A lower bound worked in full for H₂GeCH with C–H1 at 1.3 Å, (3e, 3o)

The model geometry is planar Cs, with these bond lengths in Å: Ge–C 1.75; C–H1 1.08; Ge–H2 1.52; Ge–H3 1.53. Angles: H2–Ge–C 121°, H3–Ge–C 123°, H1–C–Ge 152°. Dihedral: H2–Ge–C–H1 180°. From there C–H1 is set to 1.3 Å, the pieces moving rigidly. H is the Coulomb Hamiltonian of 3 electrons in the 3 natural orbitals of a ²A′ CASSCF/cc-pVDZ solution, with 19 inner orbitals (14 a′, 5 a″) kept full.

Orbitals (Cs labels; main atomic weights):
1 (a′): σ(C–H1); H1 1s 43%, C 2p 39%
2 (a′): C 2p
3 (a′): σ*(C–H1); H1 1s 55%, C 2p 26%

With E_pq = Σ_σ a†_pσ a_qσ, and leaving out the constant energy of the nuclei and inner orbitals, H = Σ h_pq E_pq + ½ Σ (pq|rs)(E_pq E_rs − δ_qr E_ps). The integrals below, rounded to whole millihartrees (mEh), define this finite model, whose lower bounds say nothing about the continuum. Those not related to them by permutation symmetry are zero.
h₁₁ = −1630, h₂₂ = −1231, h₃₃ = −1012, h₁₂ = 22, h₁₃ = 107, h₂₃ = −18
(11|11) = 615, (22|22) = 541, (33|33) = 645, (11|22) = 431, (11|33) = 606, (22|33) = 434
(12|12) = 33, (13|13) = 163, (23|23) = 27
(11|12) = 7, (11|13) = −8, (11|23) = 16, (12|13) = 17, (12|22) = −27, (12|23) = −20, (12|33) = 15, (13|22) = −106, (13|23) = 21, (13|33) = 13, (22|23) = −3, (23|33) = 13

Enclose its lowest doublet energy E by a trial state and a certificate short enough to check.

Energy bounds are rounded outwards (lower ones down, upper ones up), and floors on eigenvalues and the certificate's constant are rounded down. Gaps come from the printed energies.

The determinant Φ with occupations |210⟩ has E₀ = 2h₁₁ + h₂₂ + (11|11) + 2(11|22) − (12|12) = −3047. These orthogonal functions have its spin:
E₃₁²Φ/2, with coupling to Φ (13|13) = 163, lies −2h₁₁ + 2h₃₃ − (11|11) + (33|33) − 2(11|22) + 2(22|33) + (12|12) − (23|23) = 1278 above it
E₃₂E₂₁Φ, with squared norm 2 and coupling to Φ h₁₃ + (11|13) + (12|23) + (13|22) = −27
E₃₁E₃₂Φ, with coupling to Φ (13|23) = 21
E₂₁E₃₁Φ, with coupling to Φ (12|13) = 17
On Φ and these, H − E₀ has the lower triangle [0; 163, 1278; −27, 54, 1148; 21, −31, 5, 1087; 17, −8, 32, 20, 955]. The coefficients 1, −0.13, 0.03, −0.02, −0.02 give E ≤ −3047 − 22.7242/1.0195 ≤ −3069.28. Full CI, which is numerically exact, gives E ≤ −3069.783, so the correlation energy E₀ − E is 22.783 mEh.

On 3 electrons, H is a sum over pairs of K = (h + h′)/2 + v, where h and h′ act on the pair's two electrons and v is their repulsion. A doublet has on average 1.5 singlet and 1.5 triplet pairs. Each costs at least K's lowest eigenvalue for its spin (the D condition). The normalized pair 11 has 2×(−1630)/2 + 615 = −1015.0, and 12 has (−1630 − 1231)/2 + 431 ± 33. Here are K's blocks, as rounded lower triangles, each with a floor on its eigenvalues that was proved by exact elimination.
Singlet 11, 12, 13, 22, 23, 33: [−1015.0; 25.5, −966.5; 64.3, 24.0, −552.0; 33.0, −22.6, −28.3, −690.0; 24.0, −72.5, 47.0, −17.0, −660.5; 163.0, 29.7, 94.0, 27.0, 5.7, −367.0] ≥ −1066.1
Triplet 12, 13, 23: [−1032.5; −10.0, −878.0; 32.5, 5.0, −714.5] ≥ −1036.5
So E ≥ −1.5×1066.1 − 1.5×1036.5 = −3153.9, a gap of 369% of the correlation energy.

Holes give the Q condition. The full shell has the Fock elements F₁₁ = −1630 + 615 + 2×431 − 33 + 2×606 − 163 = 863, F₂₂ = −1231 + 541 + 2×431 − 33 + 2×434 − 27 = 980, F₃₃ = −1012 + 645 + 2×606 − 163 + 2×434 − 27 = 1523, F₁₂ = 11, F₁₃ = −80 and F₂₃ = 7, and the energy tr(h + F) = −507. Its 3 holes have −F for h and the same repulsion, and form 1.5 singlet and 1.5 triplet pairs.
Singlet 11, 12, 13, 22, 23, 33: [−248.0; 2.1, −457.5; 45.3, 29.5, −424.0; 33.0, −46.0, −28.3, −439.0; 24.0, −86.0, 30.5, −9.2, −790.5; 163.0, 29.7, 75.0, 27.0, 13.4, −878.0] ≥ −928.8
Triplet 12, 13, 23: [−523.5; −4.5, −750.0; 46.0, −11.5, −844.5] ≥ −852.1
So E ≥ −507 − 1.5×928.8 − 1.5×852.1 ≥ −3178.4, a gap of 477%.

Subtracting squares first does better. Let γ_pq = ⟨E_pq⟩ and Γ_pq,rs = Σ_στ ⟨a†_pσ a†_qτ a_sτ a_rσ⟩ = Γ_qp,sr = Γ_rs,pq in a real state, so that ⟨H⟩ = Σ h_pq γ_pq + ½ Σ (pr|qs) Γ_pq,rs. ‖B‖² is ⟨B†B⟩ summed over any spin components, P†_pq = a†_p↑a†_q↓ + a†_q↑a†_p↓ (one term if p = q), and σ_pq = a†_p σ a_q with Pauli's matrices.
s₁ = ‖P†₁₃ + 0.37P†₁₁ + 0.09P†₁₂ + 0.05P†₃₃‖² = 2.1556 − 1.145γ₁₁ − 0.0081γ₂₂ − 1.0025γ₃₃ − 0.0666γ₁₂ − 0.84γ₁₃ − 0.18γ₂₃ + 0.06845Γ₁₁,₁₁ + 0.0081Γ₁₂,₁₂ + 0.0081Γ₁₂,₂₁ + Γ₁₃,₁₃ + Γ₁₃,₃₁ + 0.00125Γ₃₃,₃₃ + 0.0666Γ₁₁,₁₂ + 0.74Γ₁₁,₁₃ + 0.0185Γ₁₁,₃₃ + 0.18Γ₁₂,₁₃ + 0.18Γ₁₂,₃₁ + 0.009Γ₁₂,₃₃ + 0.1Γ₁₃,₃₃
s₂ = ‖P†₁₁ + 0.48P†₁₂ − 0.42P†₁₃ + 0.15P†₃₃‖² = 1.8361 − 1.4068γ₁₁ − 0.2304γ₂₂ − 0.1989γ₃₃ − 0.96γ₁₂ + 0.966γ₁₃ + 0.4032γ₂₃ + 0.5Γ₁₁,₁₁ + 0.2304Γ₁₂,₁₂ + 0.2304Γ₁₂,₂₁ + 0.1764Γ₁₃,₁₃ + 0.1764Γ₁₃,₃₁ + 0.01125Γ₃₃,₃₃ + 0.96Γ₁₁,₁₂ − 0.84Γ₁₁,₁₃ + 0.15Γ₁₁,₃₃ − 0.4032Γ₁₂,₁₃ − 0.4032Γ₁₂,₃₁ + 0.144Γ₁₂,₃₃ − 0.126Γ₁₃,₃₃
s₃ = ‖P†₂₂ + 0.27P†₁₁ − 0.19P†₁₂ + 0.03P†₂₃‖² = 1.1469 − 0.109γ₁₁ − 1.037γ₂₂ − 0.0009γ₃₃ + 0.4826γ₁₂ + 0.0114γ₁₃ − 0.06γ₂₃ + 0.03645Γ₁₁,₁₁ + 0.0361Γ₁₂,₁₂ + 0.0361Γ₁₂,₂₁ + 0.5Γ₂₂,₂₂ + 0.0009Γ₂₃,₂₃ + 0.0009Γ₂₃,₃₂ − 0.1026Γ₁₁,₁₂ + 0.27Γ₁₁,₂₂ + 0.0162Γ₁₁,₂₃ − 0.38Γ₁₂,₂₂ − 0.0114Γ₁₂,₂₃ − 0.0114Γ₁₂,₃₂ + 0.06Γ₂₂,₂₃
s₄ = ‖σ₁₃ − 0.13σ₃₁ + 0.06σ₂₂ − 0.05σ₂₁‖² = 0.0582γ₁₁ + 0.0108γ₂₂ + 3γ₃₃ − 0.018γ₁₂ − 0.005Γ₁₂,₁₂ − 0.0025Γ₁₂,₂₁ − 2.0338Γ₁₃,₁₃ − 1.0169Γ₁₃,₃₁ − 0.0108Γ₂₂,₂₂ + 0.3Γ₁₁,₂₃ + 0.78Γ₁₁,₃₃ − 0.026Γ₁₂,₁₃ + 0.018Γ₁₂,₂₂ − 0.2088Γ₁₂,₂₃ − 0.013Γ₁₂,₃₁ − 0.1044Γ₁₂,₃₂
s₅ = ‖σ₁₃ − 0.13σ₃₁ + 0.06σ₂₂ − 0.05σ₃₂‖² = 0.0507γ₁₁ + 0.0183γ₂₂ + 3γ₃₃ + 0.039γ₁₂ − 2.0338Γ₁₃,₁₃ − 1.0169Γ₁₃,₃₁ − 0.0108Γ₂₂,₂₂ − 0.005Γ₂₃,₂₃ − 0.0025Γ₂₃,₃₂ + 0.78Γ₁₁,₃₃ − 0.2088Γ₁₂,₂₃ − 0.1044Γ₁₂,₃₂ + 0.3Γ₁₂,₃₃ − 0.026Γ₁₃,₂₃ − 0.013Γ₁₃,₃₂ + 0.018Γ₂₂,₂₃

In ⟨H⟩ − 229.2s₁ − 24.2s₂ − 108s₃ − 88.6s₄ − 94.1s₅, these coefficients change:
constant: −2.1556×229.2 − 1.8361×24.2 − 1.1469×108 ≥ −662.37
γ₁₁: −1630 + 1.145×229.2 + 1.4068×24.2 + 0.109×108 − 0.0582×88.6 − 0.0507×94.1 ≈ −1331.68
γ₂₂: −1231 + 0.0081×229.2 + 0.2304×24.2 + 1.037×108 − 0.0108×88.6 − 0.0183×94.1 ≈ −1114.25
γ₃₃: −1012 + 1.0025×229.2 + 0.1989×24.2 + 0.0009×108 − 3×88.6 − 3×94.1 ≈ −1325.42
γ₁₂: 44 + 0.0666×229.2 + 0.96×24.2 − 0.4826×108 + 0.018×88.6 − 0.039×94.1 ≈ 28.3
γ₁₃: 214 + 0.84×229.2 − 0.966×24.2 − 0.0114×108 ≈ 381.92
γ₂₃: −36 + 0.18×229.2 − 0.4032×24.2 + 0.06×108 ≈ 1.98
Γ₁₁,₁₁: 307.5 − 0.06845×229.2 − 0.5×24.2 − 0.03645×108 ≈ 275.77
Γ₁₂,₁₂: 431 − 0.0081×229.2 − 0.2304×24.2 − 0.0361×108 + 0.005×88.6 ≈ 420.11
Γ₁₂,₂₁: 33 − 0.0081×229.2 − 0.2304×24.2 − 0.0361×108 + 0.0025×88.6 ≈ 21.89
Γ₁₃,₁₃: 606 − 229.2 − 0.1764×24.2 + 2.0338×88.6 + 2.0338×94.1 ≈ 744.11
Γ₁₃,₃₁: 163 − 229.2 − 0.1764×24.2 + 1.0169×88.6 + 1.0169×94.1 ≈ 115.32
Γ₂₂,₂₂: 270.5 − 0.5×108 + 0.0108×88.6 + 0.0108×94.1 ≈ 218.47
Γ₂₃,₂₃: 434 − 0.0009×108 + 0.005×94.1 ≈ 434.37
Γ₂₃,₃₂: 27 − 0.0009×108 + 0.0025×94.1 ≈ 27.14
Γ₃₃,₃₃: 322.5 − 0.00125×229.2 − 0.01125×24.2 ≈ 321.94
Γ₁₁,₁₂: 14 − 0.0666×229.2 − 0.96×24.2 + 0.1026×108 ≈ −13.42
Γ₁₁,₁₃: −16 − 0.74×229.2 + 0.84×24.2 = −165.28
Γ₁₁,₂₂: 33 − 0.27×108 = 3.84
Γ₁₁,₂₃: 34 − 0.0162×108 − 0.3×88.6 ≈ 5.67
Γ₁₁,₃₃: 163 − 0.0185×229.2 − 0.15×24.2 − 0.78×88.6 − 0.78×94.1 ≈ 12.62
Γ₁₂,₁₃: 32 − 0.18×229.2 + 0.4032×24.2 + 0.026×88.6 ≈ 2.81
Γ₁₂,₂₂: −54 + 0.38×108 − 0.018×88.6 ≈ −14.55
Γ₁₂,₂₃: −40 + 0.0114×108 + 0.2088×88.6 + 0.2088×94.1 ≈ −0.62
Γ₁₂,₃₁: 34 − 0.18×229.2 + 0.4032×24.2 + 0.013×88.6 ≈ 3.65
Γ₁₂,₃₂: −212 + 0.0114×108 + 0.1044×88.6 + 0.1044×94.1 ≈ −191.69
Γ₁₂,₃₃: 42 − 0.009×229.2 − 0.144×24.2 − 0.3×94.1 ≈ 8.22
Γ₁₃,₂₃: 30 + 0.026×94.1 ≈ 32.45
Γ₁₃,₃₂: 42 + 0.013×94.1 ≈ 43.22
Γ₁₃,₃₃: 26 − 0.1×229.2 + 0.126×24.2 ≈ 6.13
Γ₂₂,₂₃: −6 − 0.06×108 − 0.018×94.1 ≈ −14.17
Sharing each, unrounded, among its equal moments gives new integrals, and a new K.
Singlet 11, 12, 13, 22, 23, 33: [−780.13; 0.52, −780.96; 18.16, 3.72, −469.12; 3.84, −0.29, −28.28, −677.30; 4.01, −0.68, 44.91, −9.32, −758.32; 12.62, 5.81, 139.36, 27.00, 19.08, −681.53] ≥ −781.88
Triplet 12, 13, 23: [−824.74; 0.07, −699.76; 0.06, 1.69, −812.60] ≥ −824.75
So E ≥ −662.37 − 1.5×781.88 − 1.5×824.75 ≥ −3072.32, a gap of 11%, and with the short trial state −3072.32 ≤ E ≤ −3069.28.

What each square buys, with the weights optimized afresh each time:
square | E ≥ with those up to it | E ≥ with all but it
s₁ | −3121.0 | −3143.7
s₂ | −3097.8 | −3083.3
s₃ | −3090.9 | −3096.0
s₄ | −3078.0 | −3080.6
s₅ | −3072.3 | −3078.0

A semidefinite program over all squares of aa, a†a† and a†a (DQG) certifies −3070.289 (a gap of 2.2%, in 0.02 s). Adding T1 and T2′, the sums of two squares of cubic operators whose three-electron terms cancel, gives −3069.784 (exact but for rounding).